Bound states of a network with eight attractive vertices and two leads

The wires are AB, AD, CD, EF, EG, FI, GH, HJ, JK of length 1; AC, BE, HI of length 2. Half-infinite leads start at D and K. A continuous ψ has the energy ∫ψ′² + Σαψ(vertex)², with α = −1 at B, C, D, F, G, I, J and K; α = 0 at A, E and H. Count the levels λ = −κ² below the continuum, and bound them.

Bounds on λ and κ are rounded outwards (lower ones down, upper ones up), and for the supersolution κ coth κℓ is rounded down and κ/sinh κℓ up. Percentages and factors come from the printed bounds, and are rounded up.

For given vertex values, named after the vertices, the least energy is approached with ψ linear on the wires and nearly constant on the leads:

5A²/2 + B²/2 + C²/2 + D² + 5E²/2 + F² + G² + 5H²/2 + I²/2 + J² − 2AB − AC − 2AD − BE − 2CD − 2EF − 2EG − 2FI − 2GH − HI − 2HJ − 2JK
= (1/2)(B − 2A − E)² + (1/2)(C − A − 2D)² − (D + 2A)² + 4(A − E/4)² + (7/4)(E − 4F/7 − 4G/7)² + (3/7)(F − 4G/3 − 7I/3)² − (1/3)(G + 3H + 4I)² + (7/2)(I + H)² + 2(H − J/2)² + (1/2)(J − 2K)² − 2K².

With three negative squares, there are exactly three negative levels.

Cutting every wire at its midpoint lowers all levels, and forcing ψ = 0 at a vertex's neighbours raises the lowest. Either way, each attractive vertex is left at the centre of a star, whose κ solves one equation.

vertex | cut star | pinned star
B, C, I | κ[tanh(κ/2) + tanh(κ)] = 1, κ ≤ 0.888 | unbound: Σ1/ℓ = 3/2 ≥ 1
D | κ[1 + 2 tanh(κ/2)] = 1, κ ≤ 0.624 | unbound: Σ1/ℓ = 2 ≥ 1
F, G, J | κ[2 tanh(κ/2)] = 1, κ ≤ 1.044 | unbound: Σ1/ℓ = 2 ≥ 1
K | κ[1 + tanh(κ/2)] = 1, κ ≤ 0.739 | unbound: Σ1/ℓ = 1 ≥ 1

So λ₁ ≥ −1.09. No pinned star binds, though the network does.

For given vertex values, the least energy plus κ²∫ψ² is a quadratic form. Its matrix Q has the diagonal α + κ×(leads) + Σκ coth κℓ and the off-diagonals −κ/sinh κℓ. At κ = 0.79, (κ coth κℓ, κ/sinh κℓ) is (1.199, 0.904) for ℓ = 1; (0.860, 0.340) for ℓ = 2. Rounded down and applied to (7, 14, 9, 7, 24, 48, 33, 27, 50, 44, 41), Q gives

A: 3.258×7 − 0.904×(14 + 7) − 0.340×9 = 0.762
B: 1.059×14 − 0.904×7 − 0.340×24 = 0.338
C: 1.059×9 − 0.340×7 − 0.904×7 = 0.823
D: 2.188×7 − 0.904×(7 + 9) = 0.852
E: 3.258×24 − 0.340×14 − 0.904×(48 + 33) = 0.208
F: 1.398×48 − 0.904×(24 + 50) = 0.208
G: 1.398×33 − 0.904×(24 + 27) = 0.03
H: 3.258×27 − 0.904×(33 + 44) − 0.340×50 = 1.358
I: 1.059×50 − 0.904×48 − 0.340×27 = 0.378
J: 1.398×44 − 0.904×(27 + 41) = 0.04
K: 0.989×41 − 0.904×44 = 0.773

Such a positive vector with no negative row (a supersolution) makes Q positive semidefinite, so λ₁ ≥ −0.6241. In general Q has one negative pivot for each level below −κ². Take the pivots from A to K.

At κ = 0.782 they are 3.25, 0.797, 1.00, 0.782, 3.07, 1.13, 1.06, 2.47, 0.167, 0.840, 0.0030, and at 0.781 the negative one is K's −0.0083, so −0.6116 ≤ λ₁ ≤ −0.6099.
At κ = 0.663 they are 3.05, 0.622, 0.837, 0.093, 2.05, 0.863, 0.658, 1.73, −1.01, 1.08, 0.0057, and at 0.662 the negative ones are I's −1.2 and K's −0.0021, so −0.4396 ≤ λ₂ ≤ −0.4382.
At κ = 0.631 they are 3.00, 0.578, 0.795, −0.127, 3.49, 1.01, 0.945, 2.07, −0.244, 1.16, 0.0024, and at 0.63 the negative ones are D's −0.13, I's −0.25 and K's −0.0046, so −0.3982 ≤ λ₃ ≤ −0.3969.

Against those upper bounds, κ² of the deepest cut stars overstates the binding energies by at most 79%, a factor of 2.5 and a factor of 2.8, and the supersolution, with κ set just above the numerical ground state's, overstates the first by at most 2.4%.

With R the inverse of the zero-energy form's matrix, changing one α by −1/Rᵥᵥ makes that form singular, and a level passes through zero.

vertex | α | Rᵥᵥ | the count becomes
A | 0 | 2/7 | 4 for α < −7/2
B | −1 | 30/7 | 4 for α < −37/30 ≈ −1.23
C | −1 | 4/7 | 4 for α < −11/4
D | −1 | 1/7 | 4 for α < −8
E | 0 | 4/7 | 4 for α < −7/4
F | −1 | 1/14 | 4 for α < −15
G | −1 | 29/14 | 4 for α < −43/29 ≈ −1.48
H | 0 | 1/2 | 4 for α < −2
I | −1 | 11/14 | 4 for α < −25/11 ≈ −2.27
J | −1 | 0 | 3 for every α
K | −1 | −1/2 | 2 for α ≥ 1